Building the Kantorovich potential of five electrons on 12 sites of a face-centred cubic lattice

A finite lattice model has five electrons, at most one per site. With coordinates in units of 1/√2, the sites are A (2,1,0), B (1,2,0), C (2,0,1), D (1,1,1), E (3,1,1), F (0,2,1), G (2,2,1), H (1,3,1), J (0,1,2), K (2,1,2), L (1,2,2), M (3,2,2). The Coulomb pair energy 60/r is rounded to w = 60, 42, 35, 30, 27 at squared distances r² = 1, 2, 3, 4, 5. The mean occupations are ρ = A 0.9, B 0.5, C 0.5, D 0.5, E 0.5, F 0.3, G 0.4, H 0.3, J 0.2, K 0.3, L 0.3, M 0.3. A plan is a mixture of configurations (lists of occupied sites) with these means, and V is the least mean repulsion of any plan. No quantum state with these occupations has less.

The pair energies are
   B  C  D  E  F  G  H  J  K  L  M
A 60 60 60 60 35 60 35 30 42 35 35
B    35 60 35 60 60 60 35 35 42 30
C       60 60 30 42 27 35 60 35 35
D          42 60 60 42 60 60 60 35
E             27 60 30 27 60 35 60
F                42 60 60 35 60 27
G                   60 35 60 60 60
H                      35 35 60 35
J                         42 60 27
K                            60 60
L                               42

Given any potential u on the sites, call a configuration's repulsion minus its sum of u its net energy. If c is the lowest of the 792 net energies, averaging gives V ≥ c + Σ u_i ρ_i. Start from the Hartree potential Σ_{j≠i} w_ij ρ_j, rounded: u = A 205, B 218, C 211, D 248, E 216, F 203, G 257, H 199, J 187, K 235, L 220, M 190. The lowest are BCGJK, BCGJM, with c = 439 − 218 − 211 − 257 − 187 − 235 = −669, so V ≥ −669 + 1085.3 = 416.3.

If every lowest configuration has at most k electrons in a set S, but ρ(S) > k, raising u on S by δ gains δ(ρ(S) − k), until a fuller configuration ties. Each step scans many sets for an S with a large gain. It lists the configurations that are lowest, then one that ties with them soonest and its present net energy.
1. S = A has ρ = 0.9 but gets none from BCGJK, BCGJM. AGHJK has 1 there, at 434 − 205 − 257 − 199 − 187 − 235 = −649, so δ = 20. Now u = (225, 218, 211, 248, 216, 203, 257, 199, 187, 235, 220, 190), c = −669, V ≥ 434.3.
2. S = ABDEFGHLM has ρ = 4 but gets at most 3 from AGHJK, BCGJK, BCGJM. ACFGM has 4 there, at 426 − 225 − 211 − 203 − 257 − 190 = −660, so δ = 9. Now u = (234, 227, 211, 257, 225, 212, 266, 208, 187, 235, 229, 199), c = −696, V ≥ 443.3.
3. S = AB has ρ = 1.4 but gets 1 from ACFGM, AGHJK, BCGJM, BDELM. ABCLM has 2 there, at 409 − 234 − 227 − 211 − 229 − 199 = −691, so δ = 5. Now u = (239, 232, 211, 257, 225, 212, 266, 208, 187, 235, 229, 199), c = −701, V ≥ 445.3.
4. S = ABCDEFJ has ρ = 3.4 but gets at most 3 from ABCLM, ACFGM, AGHJK, BCGJM, BDELM. BCEGJ has 4 there, at 424 − 232 − 211 − 225 − 266 − 187 = −697, so δ = 4. Now u = (243, 236, 215, 261, 229, 216, 266, 208, 191, 235, 229, 199), c = −713, V ≥ 446.9.
5. S = CDK has ρ = 1.3 but gets 1 from ABCLM, ACFGM, BCEGJ, BCGJM, BDELM. ADEHK has 2 there, at 466 − 243 − 261 − 229 − 208 − 235 = −710, so δ = 3. Now u = (243, 236, 218, 264, 229, 216, 266, 208, 191, 238, 229, 199), c = −716, V ≥ 447.8.
6. S = ABCDGH has ρ = 3.1 but gets at most 3 from ABCLM, ACFGM, ADEHK, BCEGJ, BCGJM, BDEHK, BDELM. ACDHM has 4 there, at 424 − 243 − 218 − 264 − 208 − 199 = −708, so δ = 8. Now u = (251, 244, 226, 272, 229, 216, 274, 216, 191, 238, 229, 199), c = −740, V ≥ 448.6.
7. S = ABDEFGL has ρ = 3.4 but gets at most 3 from ABCLM, ACDHM, ACFGM, ADEHK, BCEGJ, BCGJM, BDEHK. ABDEL has 5 there, at 489 − 251 − 244 − 272 − 229 − 229 = −736, so δ = 4/2 = 2. Now u = (253, 246, 226, 274, 231, 218, 276, 216, 191, 238, 231, 199), c = −746, V ≥ 449.4.
8. S = ABCDFHJ has ρ = 3.2 but gets at most 3 from ABCLM, ABDEL, ACFGM, ADEFG, ADEHK, ADEHL, ADFGM, BCEFG, BCEGJ, BCEGL, BDEHK. ACDHM has 4 there, at 424 − 253 − 226 − 274 − 216 − 199 = −744, so δ = 2. Now u = (255, 248, 228, 276, 231, 220, 276, 218, 193, 238, 231, 199), c = −752, V ≥ 449.8.
9. S = ABCDFJK has ρ = 3.2 but gets at most 3 from ABCLM, ABDEL, ACDHM, ACFGM, ADEFG, ADEHJ, ADEHK, ADEHL, ADFGM, BCEFG, BCEGJ, BDEHK. ABGJK has 4 there, at 459 − 255 − 248 − 276 − 193 − 238 = −751, so δ = 1. Now u = (256, 249, 229, 277, 231, 221, 276, 218, 194, 239, 231, 199), c = −755, V ≥ 450.

The lowest configurations can now be mixed into ρ, and such a plan attains the bound:
probability | configuration | repulsion | sum of u
0.2 | ABDEL | 60 + 60 + 60 + 35 + 60 + 35 + 42 + 42 + 60 + 35 = 489 | 1244
0.1 | ABCLM | 60 + 60 + 35 + 35 + 35 + 42 + 30 + 35 + 35 + 42 = 409 | 1164
0.1 | ABGJK | 60 + 60 + 30 + 42 + 60 + 35 + 35 + 35 + 60 + 42 = 459 | 1214
0.1 | ACDHM | 60 + 60 + 35 + 35 + 60 + 27 + 35 + 42 + 35 + 35 = 424 | 1179
0.1 | ACFGK | 60 + 35 + 60 + 42 + 30 + 42 + 60 + 42 + 35 + 60 = 466 | 1221
0.1 | ACFGM | 60 + 35 + 60 + 35 + 30 + 42 + 35 + 42 + 27 + 60 = 426 | 1181
0.1 | ADEHJ | 60 + 60 + 35 + 30 + 42 + 42 + 60 + 30 + 27 + 35 = 421 | 1176
0.1 | ADEHK | 60 + 60 + 35 + 42 + 42 + 42 + 60 + 30 + 60 + 35 = 466 | 1221
0.1 | BCEFG | 35 + 35 + 60 + 60 + 60 + 30 + 42 + 27 + 60 + 42 = 451 | 1206
Hence V = 0.2·489 + 0.1·409 + 0.1·459 + 0.1·424 + 0.1·466 + 0.1·426 + 0.1·421 + 0.1·466 + 0.1·451 = 450, which is 92.43 below the mean field, Σ_{i<j} w_ij ρ_i ρ_j = 542.43. Relative to that 92.43, the gap was 36% initially, 7.2% after step 2, 2.4% after step 5, 0.65% after step 7 and 0.22% after step 8.